Bounds on the spin states of a ligand-bridged chain of three spin-1 ions, with a hole

The cluster has eight orbitals and nine electrons, with model parameters in eV:
- ions A, B and C: orbitals d₁ and d₂ at ε = −10; U = 8, J = 1
- ligands L and M: orbital p at ε = −4; U = 4
Each atom has Σ εᵢnᵢ + U Σ nᵢ↑nᵢ↓, plus Kanamori's (U − 5J/2)nᵢnⱼ − 2J Sᵢ·Sⱼ + J(c†ᵢ↑c†ᵢ↓cⱼ↓cⱼ↑ + h.c.) for each pair of its orbitals. The hopping −t Σσ (c†ᵢσ cⱼσ + h.c.) has t = 1.2 for A(d₁)–L(p), B(d₁)–L(p), B(d₁)–M(p) and C(d₁)–M(p).

E(S) is this finite model's lowest energy with total spin S, measured from −53 eV, the rounded minimum without hopping. Which spin is lowest, and how much of the Hilbert space does a proof need?

Bounds are rounded outwards (lower ones down, upper ones up, after a tiny safety margin that can shift even round values). Unless stated otherwise, differences and percentages come from the printed numbers.

Write n(s) for an atom with n electrons and spin s. The atomic multiplets used below are
- A, B and C: 1(1/2) at −10; 2(1) at −15; 2(0) at −13; 3(1/2) at −11
- L and M: 0(0) at 0; 1(1/2) at −4; 2(0) at −4

Sort the states of spin S into classes by the multiplet on each atom, merging classes that differ by a symmetry of the bond pattern. If a state's parts have lengths xₖ, then ⟨H⟩ ≥ Σ fₖxₖ² − 2Σ τₖₗxₖxₗ, where fₖ is class k's atomic energy and τₖₗ, for l < k, is the norm of the hopping between two classes. So this comparison matrix's lowest eigenvalue bounds E(S) from below. H also conserves the parity of the electron count in each of {A(d₁), L(p), B(d₁), M(p), C(d₁)}, A(d₂), B(d₂) and C(d₂), so each parity sector can have its own matrix, and E(S) is at least the least of their bounds. Numerically a lowest state lies in (even, odd, odd, odd) for S = 1/2 and 7/2. There the matrix has 60 classes for S = 1/2 and three classes for S = 7/2, of which the table lists the main ones.

class | A L B M C | f | τ to earlier rows, S = 1/2 | τ to earlier rows, S = 7/2 | x² at the bound, S = 1/2 | true weight
1 | 2(1) 2(0) 2(1) 1(1/2) 2(1) | 0 | – | – | 0.566 | 0.672
2 | 2(1) 1(1/2) 2(1) 2(0) 2(0) | 2 | – | no such state | 0.014 | 0.0002
3 | 2(1) 2(0) 2(0) 1(1/2) 2(1) | 2 | – | no such state | 0.056 | 0.032
4 | 2(1) 2(0) 2(1) 1(1/2) 2(0) | 2 | – | no such state | 0.012 | 0.006
5 | 2(1) 1(1/2) 3(1/2) 1(1/2) 2(1) | 4 | 1.70 to 1, 1.47 to 3 | 1.70 to 1 | 0.090 | 0.070
6 | 3(1/2) 1(1/2) 2(1) 1(1/2) 2(1) | 4 | 1.20 to 1, 1.20 to 2 | 1.20 to 1 | 0.058 | 0.050
7 | 2(1) 2(0) 1(1/2) 2(0) 2(1) | 5 | 2.08 to 1, 1.20 to 3 | no such state | 0.069 | 0.073
8 | 2(1) 2(0) 2(1) 2(0) 1(1/2) | 5 | 1.47 to 1, 0.849 to 4 | no such state | 0.034 | 0.032
9 | 3(1/2) 1(1/2) 2(0) 1(1/2) 2(1) | 6 | 1.20 to 3 | no such state | 0.005 | 0.002
10 | 2(1) 2(0) 3(1/2) 0(0) 2(1) | 8 | 1.47 to 1, 0.849 to 3 | no such state | 0.017 | 0.018
11 | 3(1/2) 0(0) 2(1) 2(0) 2(1) | 8 | 1.47 to 1, 0.849 to 4 | no such state | 0.019 | 0.017
12 | 2(1) 1(1/2) 3(1/2) 2(0) 1(1/2) | 9 | 2.08 to 5, 1.20 to 8 | no such state | 0.008 | 0.005
13 | 3(1/2) 1(1/2) 1(1/2) 2(0) 2(1) | 9 | 1.47 to 6, 1.70 to 7, 0.849 to 9, 1.20 to 11 | no such state | 0.010 | 0.007
14 | 3(1/2) 0(0) 3(1/2) 1(1/2) 2(1) | 12 | 2.08 to 5, 1.47 to 6, 0.849 to 9, 1.20 to 11 | no such state | 0.009 | 0.005
the rest | … | … | … | … | 0.033 | 0.011

With their entries unrounded, the whole matrices' lowest eigenvalues are at least −2.6782 and −0.8845. Next, keep all states below a cut in f. Alone they give an upper bound. Keeping their coupling to the rest, whose own block is replaced by floors from its comparison matrix, gives a lower bound. For S = 1/2 the cuts keep 8, 32, 116, 570 and 1466 of 2352 states. The last row is a verified diagonalization, and the others took 62 s in all.

method | E(1/2) | E(3/2) | E(5/2) | E(7/2)
classes by charge alone | ≥ −3.3240 | ≥ −3.3025 | ≥ −3.0887 | ≥ −0.8845
classes by multiplet | ≥ −2.9761 | ≥ −2.9698 | ≥ −2.7206 | ≥ −0.8845
classes by multiplet and parity | ≥ −2.6782 | ≥ −2.6760 | ≥ −2.5178 | ≥ −0.8845
cut at 1 eV | [−2.679, 0.001] | [−2.676, 0.001] | [−2.518, 0.001] | [−0.885, 0.001]
cut at 3 eV | [−2.679, 0.001] | [−2.676, 0.001] | [−2.518, 0.001] | [−0.885, 0.001]
cut at 6 eV | [−2.661, −1.572] | [−2.573, −1.583] | [−2.224, −1.591] | [−0.8845, −0.8844]
cut at 10 eV | [−2.200, −2.024] | [−2.167, −2.038] | [−2.1044, −2.0438] | [−0.8845, −0.8844]
cut at 16 eV | [−2.1264, −2.1196] | [−2.1252, −2.1206] | [−2.1043, −2.1042] | [−0.8845, −0.8844]
all states | [−2.12640, −2.12639] | [−2.12516, −2.12515] | [−2.10430, −2.10429] | [−0.88445, −0.88444]

For S = 1/2 the multiplet bound in the sector shown misses the last row's upper end by 0.55181 eV, or 26% of |E(1/2)|, which measures the gain from hopping. Making the true state's couplings between classes all negative accounts for 0.1% of the unrounded slack; that part is interference around loops of classes. The ground state is a doublet, and the quartet is 1.23 to 1.25 meV higher. Given its upper bound, the rows down to the cut at 16 eV already exclude the other spins shown.

With every hopping scaled, the bound by multiplet and parity and a numerical eigenvector give these brackets.

factor | E(1/2) | E(3/2) | E(5/2) | E(7/2) | width/|E(1/2)|
0.25 | [−0.183, −0.148] | [−0.183, −0.150] | [−0.182, −0.150] | [−0.06640, −0.06639] | 24%
0.5 | [−0.721, −0.582] | [−0.721, −0.586] | [−0.710, −0.587] | [−0.25389, −0.25388] | 24%
1.5 | [−5.394, −4.248] | [−5.373, −4.216] | [−4.852, −4.109] | [−1.70406, −1.70405] | 27%
2 | [−8.528, −6.716] | [−8.463, −6.645] | [−7.428, −6.357] | [−2.61303, −2.61302] | 27%